Testing second-order perturbation theory for a linear rotor in an axial field

(a) A linear rotor has H = L² + V with V = 4 cos θ + cos³θ, in units of its rotational constant. E₀ is its lowest energy with L_z = 1. Let C be the energy through second order in P = V. First order is too high and the second-order term is negative, which suggests E₀ ≥ C. Prove or refute this.
(b) As in (a), with V = 6 cos θ + cos³θ.

Bounds are rounded outwards (lower ones down, upper ones up), and in the proof C is rounded towards E₀. Gaps and percentages come from the rounded numbers as printed.

(a) Writing ψ = f(θ) sin θ e^(iϕ) turns H into −∇² + V on f, where ∇²f = f″ + 3f′ cot θ, with weight sin³θ, and V gains the constant 2. With c = cos θ ∈ [−1, 1] and the constant 2 included, V = c³ + 4c + 2.

Without P = c³ + 4c the state is φ = 1, at energy 2. Averaging over the normalized measure, ⟨cⁿ⁺²⟩/⟨cⁿ⟩ = (n + 1)/(n + 5) and odd moments vanish, so ⟨c²⟩ = 1/5, ⟨c⁴⟩ = 3/35 and ⟨c⁶⟩ = 1/21. Then the first order is ⟨c³ + 4c⟩ = 0. The correction gφ solves −∇²g = −c³ − 4c, and matching powers gives g = −c³/18 − 13c/12. The second order is
  ⟨gP⟩ = ⟨−c⁶/18 − 47c⁴/36 − 13c²/3⟩ = −1/378 − 47/420 − 13/15 = −3709/3780
so C = 2 − 3709/3780 = 3851/3780 < 1.019.

For real W(θ), integrating ‖f′ + Wf‖² by parts gives H = A†A + U, with A = d/dθ + W and U = V + div W − W², where div W = W′ + 3W cot θ. As A†A ≥ 0, E₀ ≥ inf U, and a number lies under U if the difference can be written with no negative term. With W = (bc² + a) sin θ, U = b²c⁶ + (2ab − b²)c⁴ + (6b + 1)c³ + (a² − 2ab)c² + (4a − 2b + 4)c + 2 − a², and inf U is largest near a = −0.953 and b = −0.0609. For W = (−3c²/50 − 19/20) sin θ,
  div W = −9c³/25 − 92c/25 and W² = −9c⁶/2500 − 69c⁴/625 − 1577c²/2000 + 361/400
  U = 9c⁶/2500 + 69c⁴/625 + 16c³/25 + 1577c²/2000 + 8c/25 + 439/400
  U − 26/25 = (c + 1)[(441/1472)(c + 46/105)² + c²(c + 1)[(9/2500)(c − 1)² + 147/1250] + 96791c²/920000] ≥ 0
so E₀ ≥ 26/25 = 1.04. That exceeds C, so the claim is true here.

Upper bound. The mean energy of any trial state is at least E₀. Take f = 1 − c, so that f′ = sin θ. Averaging over the normalized measure, ⟨cⁿ⁺²⟩/⟨cⁿ⟩ = (n + 1)/(n + 5) and odd moments vanish, so ⟨c²⟩ = 1/5 and ⟨c⁴⟩ = 3/35. Then
  norm = ⟨c² − 2c + 1⟩ = 1/5 + 1 = 6/5
  kinetic = ⟨−c² + 1⟩ = −1/5 + 1 = 4/5
  potential = ⟨c⁵ − 2c⁴ + 5c³ − 6c² + 2⟩ = −6/35 − 6/5 + 2 = 22/35
and E₀ ≤ (4/5 + 22/35)/(6/5) = 25/21 < 1.191.

A more flexible state does better. Take f = 1 − 9c/8 + c²/2, so that f′ = (9/8 − c) sin θ. With ⟨c⁶⟩ = 1/21 as well,
  norm = ⟨c⁴/4 − 9c³/8 + 145c²/64 − 9c/4 + 1⟩ = 3/140 + 29/64 + 1 = 3303/2240
  kinetic = ⟨−c⁴ + 9c³/4 − 17c²/64 − 9c/4 + 81/64⟩ = −3/35 − 17/320 + 81/64 = 631/560
  potential = ⟨c⁷/4 − 9c⁶/8 + 209c⁵/64 − 25c⁴/4 + 125c³/16 − 143c²/32 − c/2 + 2⟩ = −3/56 − 15/28 − 143/160 + 2 = 579/1120
and E₀ ≤ (631/560 + 579/1120)/(3303/2240) = 3682/3303 < 1.115.

So 1.040 ≤ E₀ ≤ 1.115, a gap of 1.2% of the height above the bottom of the well (6.11). Numerically (uncertified) E₀ ≈ 1.1096. On the same scale the lower bound misses it by 1.1%, and the upper bounds 1.191 and 1.115 by 1.3% and 0.088%. C ≈ 1.0188 lies below the numerical E₀ by 1.5% of that scale.

(b) With c = cos θ ∈ [−1, 1] and the constant 2 included, V = c³ + 6c + 2.

Without P = c³ + 6c the state is φ = 1, at energy 2. Averaging over the normalized measure, ⟨cⁿ⁺²⟩/⟨cⁿ⟩ = (n + 1)/(n + 5) and odd moments vanish, so ⟨c²⟩ = 1/5, ⟨c⁴⟩ = 3/35 and ⟨c⁶⟩ = 1/21. Then the first order is ⟨c³ + 6c⟩ = 0. The correction gφ solves −∇²g = −c³ − 6c, and matching powers gives g = −c³/18 − 19c/12. The second order is
  ⟨gP⟩ = ⟨−c⁶/18 − 23c⁴/12 − 19c²/2⟩ = −1/378 − 23/140 − 19/10 = −7813/3780
so C = 2 − 7813/3780 = −253/3780 < −0.066.

With W = a sin θ, U = c³ + a²c² + (4a + 6)c + 2 − a², and inf U is largest near a = −1.30. For W = −(13/10) sin θ,
  div W = −26c/5 and W² = 169/100 − 169c²/100
  U = c³ + 169c²/100 + 4c/5 + 31/100
  U − 1/6 = c³ + 169c²/100 + 4c/5 + 43/300 = (c + 1/3)²(c + 307/300) + (c/150 + 4/135) ≥ 0
so E₀ ≥ 1/6 > 0.166. That exceeds C, so the claim is true here.

Upper bound. Take f = 1 − c, so that f′ = sin θ. Averaging over the normalized measure, ⟨cⁿ⁺²⟩/⟨cⁿ⟩ = (n + 1)/(n + 5) and odd moments vanish, so ⟨c²⟩ = 1/5 and ⟨c⁴⟩ = 3/35. Then
  norm = ⟨c² − 2c + 1⟩ = 1/5 + 1 = 6/5
  kinetic = ⟨−c² + 1⟩ = −1/5 + 1 = 4/5
  potential = ⟨c⁵ − 2c⁴ + 7c³ − 10c² + 2c + 2⟩ = −6/35 − 2 + 2 = −6/35
and E₀ ≤ (4/5 − 6/35)/(6/5) = 11/21 < 0.524.

A more flexible state does better. Take f = 1 − 5c/3 + c², so that f′ = (5/3 − 2c) sin θ. With ⟨c⁶⟩ = 1/21 as well,
  norm = ⟨c⁴ − 10c³/3 + 43c²/9 − 10c/3 + 1⟩ = 3/35 + 43/45 + 1 = 643/315
  kinetic = ⟨−4c⁴ + 20c³/3 + 11c²/9 − 20c/3 + 25/9⟩ = −12/35 + 11/45 + 25/9 = 844/315
  potential = ⟨c⁷ − 10c⁶/3 + 97c⁵/9 − 64c⁴/3 + 23c³ − 94c²/9 − 2c/3 + 2⟩ = −10/63 − 64/35 − 94/45 + 2 = −218/105
and E₀ ≤ (844/315 − 218/105)/(643/315) = 190/643 < 0.296.

So 0.166 ≤ E₀ ≤ 0.296, a gap of 1.8% of the height above the bottom of the well (7.28). Numerically (uncertified) E₀ ≈ 0.2759. On the same scale the lower bound misses it by 1.5%, and the upper bounds 0.524 and 0.296 by 3.4% and 0.28%. C ≈ −0.0669 lies below the numerical E₀ by 4.7% of that scale.